Ising three-leg ladder, with J₁, J₂, J₃, J₄, J₅ and h

Each cell of an infinite three-leg ladder has spins a, b and c, each ±1. A prime marks a spin of the previous cell. The energy is the sum over cells of w = J₁(ab + bc) + J₂(aa′ + cc′) + J₃bb′ + J₄(ab′ + bc′) + J₅ac − h(a + b + c). Bound the least energy per cell, E₀, over all sequences, for (J₁, J₂, J₃, J₄, J₅, h) = (6, 5, 2, 5, 2, 5), (3, 2, 2, 1, 2, 2) and (1, 1, 2, −3, 1, 4).

A sequence is a walk v → v′ on 8 states, the last cell, and w(x) is the cost of appending x. For any function u, u(v′) − u(v) telescopes, so E₀ ≥ min [w + u(v′) − u(v)] over all steps. Any cycle's mean cost is an upper bound, and the best u reaches the minimum mean cycle.

For (6, 5, 2, 5, 2, 5), no step is cheaper than appending −++ to ++−, so E₀ ≥ −10 + 2 − 10 − 2 − 5 = −25. Howard's policy iteration chooses one step p from each state, at first the cheapest. It keeps the best cycle, reroutes the states that miss it, and solves u(v) = w − (cycle mean) + u(v′) along p. The next round takes the steps of least w + u(v′). The table gives each round's p, after rerouting, and its u.

v | w(+++) | w(++−) | w(+−+) | w(+−−) | w(−++) | w(−+−) | w(−−+) | w(−−−) | p₁ | u₁ | p₂ | u₂ | p₃ | u₃ | p₄ | u₄
+++ | 21 | 5 | −7 | 1 | −5 | −13 | −9 | 7 | −+− | −4 | −−+ | 2 | −−+ | 6 | −−+ | 6
++− | 1 | 5 | −7 | 21 | −25 | −13 | −9 | 27 | −++ | −16 | −++ | 0 | −++ | 0 | −++ | 0
+−+ | 7 | −9 | −13 | −5 | 1 | −7 | 5 | 21 | +−+ | 0 | ++− | 6 | ++− | 8 | ++− | 8
+−− | −13 | −9 | −13 | 15 | −19 | −7 | 5 | 41 | −++ | −10 | ++− | 6 | +++ | 10 | −++ | 6
−++ | 11 | −5 | −17 | −9 | 5 | −3 | 1 | 17 | +−+ | −4 | ++− | 10 | +−+ | 8 | +−+ | 8
−+− | −9 | −5 | −17 | 11 | −15 | −3 | 1 | 37 | +−+ | −4 | ++− | 10 | +−+ | 8 | +−+ | 8
−−+ | −3 | −19 | −23 | −15 | 11 | 3 | 15 | 31 | +−+ | −10 | ++− | −4 | ++− | −2 | ++− | −2
−−− | −23 | −19 | −23 | 5 | −9 | 3 | 15 | 51 | +++ | −14 | ++− | −4 | +++ | 0 | ++− | −2

Gaps are relative to the full range of the energy per cell, from the minimum to the maximum mean cycle, 68.
Round 1: repeating (+−+) gives E₀ ≤ −13. A worst step, +−+ → ++−, gives E₀ ≥ −9 − 16 = −25, a gap of 18%.
Round 2: repeating (−++ ++−) gives E₀ ≤ −15. A worst step, −++ → +−+, gives E₀ ≥ −17 + 6 − 10 = −21, a gap of 8.8%.
Round 3: repeating (−++ +−+ ++−) gives E₀ ≤ −17. The worst step, +−− → −++, gives E₀ ≥ −19 + 8 − 10 = −21, a gap of 5.9%.
Round 4: repeating (−++ +−+ ++−) gives E₀ ≤ −17. Take u = u₄. Then no excess Δ = w + u(v′) − u(v) + 17 is negative:

v | u | Δ(+++) | Δ(++−) | Δ(+−+) | Δ(+−−) | Δ(−++) | Δ(−+−) | Δ(−−+) | Δ(−−−)
+++ | 6 | 38 | 16 | 12 | 18 | 14 | 6 | 0 | 16
++− | 0 | 24 | 22 | 18 | 44 | 0 | 12 | 6 | 42
+−+ | 8 | 22 | 0 | 4 | 10 | 18 | 10 | 12 | 28
+−− | 6 | 4 | 2 | 6 | 32 | 0 | 12 | 14 | 50
−++ | 8 | 26 | 4 | 0 | 6 | 22 | 14 | 8 | 24
−+− | 8 | 6 | 4 | 0 | 26 | 2 | 14 | 8 | 44
−−+ | −2 | 22 | 0 | 4 | 10 | 38 | 30 | 32 | 48
−−− | −2 | 2 | 0 | 4 | 30 | 18 | 30 | 32 | 68

Δ vanishes along +−+ → ++− → −++ → +−+, which repeats (++− −++ +−+), so E₀ = (−2J₁ − 2J₂ − J₃ − 2J₄ − J₅ − 3h)/3 = −17. No other cycle ties. A cheapest fault, …(++− −++ +−+) +−+ (++− −++ +−+)…, pays 4 on +−+ → +−+. Now vary h ≥ 0 alone. As E₀ is concave, certificates at the crossings and limits (not shown) prove the whole table.

a ground state | E₀ | range
(++− −−+) | −14 | 0 ≤ h ≤ 2
(++− −++ +−+) | −12 − h | 2 ≤ h ≤ 22
(+++ +−+) | 10 − 2h | 22 ≤ h ≤ 26
(+++) | 36 − 3h | h ≥ 26

For (3, 2, 2, 1, 2, 2), no step is cheaper than appending −++ to +−−, so E₀ ≥ −4 − 2 − 2 − 2 = −10.

v | w(+++) | w(++−) | w(+−+) | w(+−−) | w(−++) | w(−+−) | w(−−+) | w(−−−) | p₁ | u₁ | p₂ | u₂
+++ | 10 | 0 | −4 | −2 | −2 | −4 | −4 | 6 | +−+ | 14/3 | −−+ | 2
++− | 4 | 2 | −6 | 4 | −8 | −2 | −6 | 12 | −++ | 0 | −−+ | 0
+−+ | 4 | −6 | −2 | 0 | −4 | −6 | 2 | 12 | ++− | 4/3 | ++− | 2
+−− | −2 | −4 | −4 | 6 | −10 | −4 | 0 | 18 | −++ | −2 | −++ | 0
−++ | 6 | −4 | −8 | −6 | 2 | 0 | 0 | 10 | +−+ | 2/3 | +−+ | 2
−+− | 0 | −2 | −10 | 0 | −4 | 2 | −2 | 16 | +−+ | −4/3 | +−+ | 0
−−+ | 0 | −10 | −6 | −4 | 0 | −2 | 6 | 16 | ++− | −8/3 | ++− | −2
−−− | −6 | −8 | −8 | 2 | −6 | 0 | 4 | 22 | ++− | −2/3 | ++− | 0

Gaps are relative to the full range, 30.
Round 1: repeating (−++ +−+ ++−) gives E₀ ≤ −22/3. The worst step, +++ → −−+, gives E₀ ≥ −4 − 8/3 − 14/3 = −34/3, a gap of 13%.
Round 2: repeating (−−+ ++−) gives E₀ ≤ −8. Take u = u₂. Then no excess Δ = w + u(v′) − u(v) + 8 is negative:

v | u | Δ(+++) | Δ(++−) | Δ(+−+) | Δ(+−−) | Δ(−++) | Δ(−+−) | Δ(−−+) | Δ(−−−)
+++ | 2 | 18 | 6 | 4 | 4 | 6 | 2 | 0 | 12
++− | 0 | 14 | 10 | 4 | 12 | 2 | 6 | 0 | 20
+−+ | 2 | 12 | 0 | 6 | 6 | 4 | 0 | 6 | 18
+−− | 0 | 8 | 4 | 6 | 14 | 0 | 4 | 6 | 26
−++ | 2 | 14 | 2 | 0 | 0 | 10 | 6 | 4 | 16
−+− | 0 | 10 | 6 | 0 | 8 | 6 | 10 | 4 | 24
−−+ | −2 | 12 | 0 | 6 | 6 | 12 | 8 | 14 | 26
−−− | 0 | 4 | 0 | 2 | 10 | 4 | 8 | 10 | 30

Δ vanishes along −−+ → ++− → −−+, which repeats (++− −−+), so E₀ = −2J₂ − J₃ − J₅ = −8. The only other such cycles, (+−+ −+−) and (+−− −++), share no state with it or each other, so there is no residual entropy. Now vary h ≥ 0 alone.

a ground state | E₀ | range
(++− −−+) | −8 | 0 ≤ h ≤ 8/3
(++− −++ +−+) | (−16 − 3h)/3 | 8/3 ≤ h ≤ 28/3
(+++ +−+) | 4 − 2h | 28/3 ≤ h ≤ 12
(+++) | 16 − 3h | h ≥ 12

For (1, 1, 2, −3, 1, 4), no step is cheaper than appending +−+ to −+−, so E₀ ≥ −2 − 2 − 2 − 6 + 1 − 4 = −15.

v | w(+++) | w(++−) | w(+−+) | w(+−−) | w(−++) | w(−+−) | w(−−+) | w(−−−) | p₁ | u₁ | p₂ | u₂ | p₃ | u₃
+++ | −11 | −9 | −5 | 1 | −3 | 3 | 7 | 17 | +++ | 0 | ++− | 10/3 | ++− | 10/3
++− | −7 | −1 | −13 | −3 | 1 | 11 | −1 | 13 | +−+ | −6 | +−+ | 0 | +−+ | 0
+−+ | −9 | −7 | 5 | 11 | −13 | −7 | 5 | 15 | −++ | −4 | −++ | 2/3 | −++ | 2/3
+−− | −5 | 1 | −3 | 7 | −9 | 1 | −3 | 11 | −++ | 0 | −++ | 14/3 | −++ | 14/3
−++ | −13 | −11 | −7 | −1 | −1 | 5 | 9 | 19 | +++ | −2 | ++− | 4/3 | ++− | 4/3
−+− | −9 | −3 | −15 | −5 | 3 | 13 | 1 | 15 | +−+ | −8 | +−+ | −2 | +−+ | −2
−−+ | −11 | −9 | 3 | 9 | −11 | −5 | 7 | 17 | +++ | 0 | ++− | 10/3 | −++ | 8/3
−−− | −7 | −1 | −5 | 5 | −7 | 3 | −1 | 13 | +++ | 4 | +−+ | 8 | −++ | 20/3

Gaps are relative to the full range, 76/3.
Round 1: repeating (+++) gives E₀ ≤ −11. A worst step, +++ → ++−, gives E₀ ≥ −9 − 6 = −15, a gap of 16%.
Round 2: repeating (+−+ −++ ++−) gives E₀ ≤ −37/3. The worst step, −−− → −++, gives E₀ ≥ −7 + 4/3 − 8 = −41/3, a gap of 5.3%.
Round 3: repeating (+−+ −++ ++−) gives E₀ ≤ −37/3. Take u = u₃. Then no excess Δ = w + u(v′) − u(v) + 37/3 is negative:

v | u | Δ(+++) | Δ(++−) | Δ(+−+) | Δ(+−−) | Δ(−++) | Δ(−+−) | Δ(−−+) | Δ(−−−)
+++ | 10/3 | 4/3 | 0 | 14/3 | 44/3 | 22/3 | 10 | 56/3 | 98/3
++− | 0 | 26/3 | 34/3 | 0 | 14 | 44/3 | 64/3 | 14 | 32
+−+ | 2/3 | 6 | 14/3 | 52/3 | 82/3 | 0 | 8/3 | 58/3 | 100/3
+−− | 14/3 | 6 | 26/3 | 16/3 | 58/3 | 0 | 20/3 | 22/3 | 76/3
−++ | 4/3 | 4/3 | 0 | 14/3 | 44/3 | 34/3 | 14 | 68/3 | 110/3
−+− | −2 | 26/3 | 34/3 | 0 | 14 | 56/3 | 76/3 | 18 | 36
−−+ | 8/3 | 2 | 2/3 | 40/3 | 70/3 | 0 | 8/3 | 58/3 | 100/3
−−− | 20/3 | 2 | 14/3 | 4/3 | 46/3 | 0 | 20/3 | 22/3 | 76/3

Δ vanishes along −++ → ++− → +−+ → −++, which repeats (++− +−+ −++), so E₀ = (6J₄ − 2J₁ − 2J₂ − J₃ − J₅ − 3h)/3 = −37/3. No other cycle ties. A cheapest fault, …(++− +−+ −++) +++ ++− +−+ −++ (++− +−+ −++)…, pays 4/3 on −++ → +++. Now vary J₄ alone.

a ground state | E₀ | range
(++− +−+ −++) | (6J₄ − 19)/3 | J₄ ≤ −2/3
(++− +−+) | J₄ − 7 | −2/3 ≤ J₄ ≤ 0
(+++ +−+) | −7 | 0 ≤ J₄ ≤ 1
(++− −++ +−+) | (−19 − 2J₄)/3 | 1 ≤ J₄ ≤ 5/2
(+++ −−+ ++− −++ +−−) | (−25 − 6J₄)/5 | 5/2 ≤ J₄ ≤ 10/3
(+++ −−+ +−−) | (−7 − 6J₄)/3 | J₄ ≥ 10/3